Zero-range trimers of two identical ⁷Li bosons and one ¹⁶¹Dy atom

Two identical ⁷Li bosons and one ¹⁶¹Dy atom are at rest in the continuum, with orbital angular momentum L = 0. Units are such that ħ²/2m = 1 and 1/23. The ⁷Li–¹⁶¹Dy and ⁷Li–⁷Li pairs have zero-range s-wave forces, which act only while the third particle's wave number q is below Λ = 1. The scattering length is a₁ = −20, −200, −1000, ∞, 5000, 200 or 40 for the first, with a₂ = ∞. Enclose the trimers' energies E = −B.

Bounds and ranges are rounded outwards (lower ends down, upper ends up), with λ and each entry of Schur's maximum rounded up. Percentage excesses and successive ratios come from the printed bounds.

Counting levels. Below the dimer threshold, the number of levels under −B equals the number of eigenvalues above 1 of the Skorniakov–Ter-Martirosian kernel K(q, q′) on 0 < q < Λ (Birman–Schwinger). With k = ħ²/2m, a pair ij and its spectator l have kinetic energy κp² + νq², where κ = kᵢ + kⱼ and ν = kₗ + kᵢkⱼ/κ, and d(q) is the pair's inverse scattering amplitude. Passing a particle k from a pair κ to a pair κ′ contributes w/(π sin φ) times the Legendre function Q₀(z) = artanh(1/z), where sin φ = k/√(κκ′) and w counts the exchanges:
⁷Li–¹⁶¹Dy has κ = 24/23 and ν = 25/24, so d₁(q) = √(0.9983q² + (23/24)B) − 1/a₁;
⁷Li–⁷Li has κ = 2 and ν = 25/46, so d₂(q) = √((25/92)q² + (1/2)B) − 1/a₂;
w = 1 and sin φ ≈ 0.04167 give K₁₁ ≈ 7.639 Q₀[((24/23)q² + (24/23)q′² + B)/((2/23)qq′)]/√(d₁(q) d₁(q′));
w = √2 and sin φ ≈ 0.6922 give K₁₂ ≈ 0.6503 Q₀[(2q² + (24/23)q′² + B)/(2qq′)]/√(d₁(q) d₂(q′)).
K is symmetric, and its other blocks vanish. These decimals are rounded, and everything is calculated from the unrounded κ, ν and sin φ.

Scale invariance. At B = 1/a = 0 and without the cut-off, each block multiplies q^(is − 1/2) by 2w sinh(φs)/[s sin 2φ cosh(πs/2)], with q measured in units of √κ. At s = 0 these form the matrix [1.0012, 2.1644; 2.1644, 0], whose top eigenvalue is at most λ = 2.723. It falls to 1 at s₀ ∈ [1.12003, 1.12004], so when every a is infinite there is an Efimov tower, with energy ratios tending to exp(2π/s₀) ≈ 273.1. Since Q₀ is positive and falls as B grows, Schur's test rules out levels below −B if d(q) ≥ λq√(ν/κ) for all q < Λ. Take a₁ = 200, where the threshold is at B ≈ 2.609×10⁻⁵. The worst q is Λ, so B ≤ max of κ(λΛ√(ν/κ) + 1/a)² − νΛ², that is of 6.72 and 3.49.

Sharper tests. A trace of K² or K⁴ below 1 also excludes levels. For two-sided bounds, K is interpolated at n Gauss points on each of about 6 panels (more at shallower depths). Analyticity bounds the error in the Hilbert–Schmidt norm by a δ ∝ 3⁻ⁿ, and no eigenvalue moves by more. For the lowest level:
test | B ≥ | B ≤ | its excess over the best lower bound | time
Schur's test | – | 6.72 | 11249% | <0.01 s
tr K² < 1 | – | 0.104 | 76% | 0.05 s
tr K⁴ < 1 | – | 0.0672 | 13% | 0.06 s
n = 7, δ ≈ 0.061 | 0.033 | 0.078 | 32% | 0.1 s
n = 10, δ ≈ 0.0023 | 0.0586 | 0.0599 | 1.2% | 0.1 s
n = 14, δ ≈ 2.8×10⁻⁵ | 0.059205 | 0.059222 | 0.015% | 0.1 s
n = 19, δ ≈ 1.1×10⁻⁷ | 0.05921334 | 0.05921352 | 0.00030% | 0.1 s
At that level K's largest eigenvalues in size are about 1.000, −0.629, 0.179, −0.120 and 0.035; all but the 1 are slack in the traces. The leading eigenvector is 61% ⁷Li–¹⁶¹Dy and 39% ⁷Li–⁷Li. As the depth below threshold shrinks, the three highest eigenvalues rise (uncertified; the trace runs over all, unrounded):
depth | first | second | third | tr K²
6 | 0.0335 | 0.00011 | 5.8×10⁻⁷ | 0.001572
0.6 | 0.3382 | 0.0170 | 0.00113 | 0.1590
0.06 | 0.9961 | 0.1775 | 0.0344 | 1.433
0.006 | 1.554 | 0.5030 | 0.1576 | 3.780
0.0006 | 1.936 | 0.8750 | 0.3602 | 6.542
6×10⁻⁶ | 2.491 | 1.535 | 0.8066 | 12.80
6×10⁻⁸ | 2.780 | 1.742 | 0.9372 | 15.65

The spectrum, with n = 19 (14 for the last column) and up to five levels. Depths are measured from the threshold.
a₁ | threshold B | depths of the levels | any other is shallower than
−20 | 0 | [0.04510, 0.04511] | 1×10⁻⁹
−200 | 0 | [0.05647, 0.05648]; [0.0001267, 0.0001268] | 1×10⁻⁹
−1000 | 0 | [0.05755, 0.05756]; [0.0001864, 0.0001865]; [7.507×10⁻⁸, 7.509×10⁻⁸] | 1×10⁻⁹
∞ | 0 | [0.057831, 0.057832]; [0.00020345, 0.00020347]; [7.4491×10⁻⁷, 7.4495×10⁻⁷]; [2.7276×10⁻⁹, 2.7280×10⁻⁹] | 1×10⁻⁹
5000 | 4.174×10⁻⁸ | [0.05788, 0.05789]; [0.0002069, 0.0002070]; [9.340×10⁻⁷, 9.341×10⁻⁷] | 1×10⁻⁹
200 | 2.609×10⁻⁵ | [0.05918, 0.05919]; [0.0002761, 0.0002762] | 3×10⁻⁹
40 | 0.0006522 | [0.06429, 0.06430]; [0.0003225, 0.0003226] | 7×10⁻⁸
At a = ∞ successive ratios lie in [284.2, 284.3], [273.1, 273.2] and [273.0, 273.2], against the limit of about 273.1.